⁹Be in the p3/2–p1/2 shell model with a surface delta force

⁹Be is modelled as two protons and three neutrons outside an inert ⁴He core, in the finite basis of the orbits 0p3/2 and 0p1/2 at ε = 0 and 3 MeV. They interact only through the surface delta force −4πA δ(Ω₁₂), with all radial integrals set to 1 and A = 1.5 MeV for pairs of isospin 0 and 1.2 MeV for isospin 1. Bound the ground-state energy E, the lowest of 62 levels.

After allowing for any numerical error, bounds are rounded outwards (lower ones down, upper ones up). Gaps come from the printed numbers, and each set of other percentages is rounded to sum to 100%, counting any unlisted rest.

Diagonal elements of the interaction V, in MeV:
p3/2–p3/2, J = 0…3: −2.40, −1.80, −0.48, −1.80
p3/2–p1/2, J = 1, 2: −3.00, −1.80 (T = 0) and 0, −0.96 (T = 1)
p1/2–p1/2, J = 0, 1: −1.20, −1.50
Between J = 0 pairs in p3/2, p1/2, V ≈ [−2.40, −1.70; −1.70, −1.20].

Average over all determinants of protons (p3/2)², neutrons (p3/2)³. Pair counts times means of the unrounded V, isospin 0 then 1, are 3.75·(−1.800) + 6.25·(−0.800) for p3/2–p3/2. With Σε = 0, this centroid, which E can't exceed, is about −11.75.

H is the sum over 10 pairs of V + (ε₁ + ε₂)/4, whose lowest eigenvalues, with their (J, T), are at least −4.038 (1, 0), −3.219 (0, 1), −1.801 (3, 0) and −1.051 (2, 0). So E ≥ 10·(−4.038) ≥ −40.38. By Sasaki's bound one pair state holds at most (5 − 1)/2 = 2 pairs, so filling the multiplets gives E ≥ 6·(−4.038) + 4·(−3.219) ≥ −37.11.

Minimizing ⟨H⟩ over two-body density matrices that obey necessary conditions gives a lower bound. Coupled to good angular momentum, the matrix has 15 entries, with ⟨T²⟩ ≥ 3/4. D, Q and G require ⟨O†O⟩ ≥ 0 for O = aa, a†a† and a†a, and T1 and T2 require ⟨O†O + OO†⟩ ≥ 0 for a†a†a† and a†a†a, in blocks labelled by the rank and isospin of O. Where a row's optimum clearly violates a block not yet imposed, one is named.
conditions | blocks, largest size | E ≥ | gap | violated eigenvalue | time
D | 6, 3 | −35.47 | 392% | G(1, 0): −1.3 | 20 ms
DQ | 12, 3 | −35.47 | 392% | G(1, 0): −1.3 | 20 ms
DG | 14, 4 | −19.24 | 55% | T2(3/2, 1/2): −0.13 | 20 ms
DQG | 20, 4 | −19.24 | 55% | T2(3/2, 1/2): −0.13 | 40 ms
+T1 | 27, 5 | −18.21 | 34% | T2(3/2, 1/2): −0.049 | 40 ms
+T2 | 36, 17 | −18.02 | 30% | – | 90 ms
From above, Hartree–Fock (80 ms) gives −14.52 and diagonalization (62 states, 10 ms) gives −16.57. So −18.02 ≤ E ≤ −16.57 MeV, with the lower bound from the +T2 row, whose own certificate isn't printed. Gaps to that upper bound are shares of 4.82 MeV, the trial state's gain below the centroid.

In the trial state, the DQG certificate's squares make up its gap of 2.67 MeV (G 96%, D 4%). Of its 8 G blocks, these matter most. Listed, from unrounded values, are the lowest eigenvalue at the DQ optimum, the MeV lost if the block is dropped, its squares' value in the trial state, and the main transitions in its leading square.
block | eigenvalue | loss | value | transitions
(1, 0) | −1.30 | 6.2 | 1.26 | 33% p3/2→p3/2, 32% p1/2→p3/2, 30% p1/2→p1/2
(1, 1) | −0.13 | 0.85 | 1.17 | 50% p1/2→p3/2, 32% p3/2→p3/2, 14% p3/2→p1/2
(2, 1) | −0.12 | 0.051 | 0.08 | 76% p1/2→p3/2, 22% p3/2→p3/2
(0, 1) | 0.06 | 0.033 | 0.07 | 82% p1/2→p1/2, 18% p3/2→p3/2

The orbits' occupations (uncertified), and the number of pairs in the fullest J = 0 isotriplet, with I the total spin:
optimum | p3/2 | p1/2 | pairs | ⟨I²⟩
DQ | 3.87 | 1.13 | 6.00 | −38.1
DQG | 4.17 | 0.83 | 1.45 | 0.05
+T1 | 4.68 | 0.32 | 1.61 | 0.1
+T2 | 4.56 | 0.44 | 1.66 | 0.1
Hartree–Fock | 4.55 | 0.45 | 1.22 | 8.2
diagonalization | 4.45 | 0.55 | 1.59 | 3.8
The +T2 optimum is still no state, as an odd number of nucleons has ⟨I²⟩ ≥ 3/4.

Neighbouring nuclei, with the same H, have these two lower bounds and upper bound:
nucleus | DQG | +T2, proton number fixed exactly | E ≤
⁷Be | −7.83 | −7.41 | −7.19
⁸Be | −15.06 | −15.01 | −14.97
⁹Be | −19.24 | −17.54 | −16.57
¹⁰Be | −23.03 | −21.24 | −21.22
¹¹Be | −24.58 | −22.04 | −21.95
For ⁹Be itself, fixing the proton number sharpens the result to E ≥ −17.54 MeV. Removing a neutron from ⁹Be changes E by 1.56 to 2.57 MeV. E(⁸Be) + E(¹⁰Be) − 2E(⁹Be) is between −3.11 and −1.11, so ⁹Be lies above its neighbours' mean.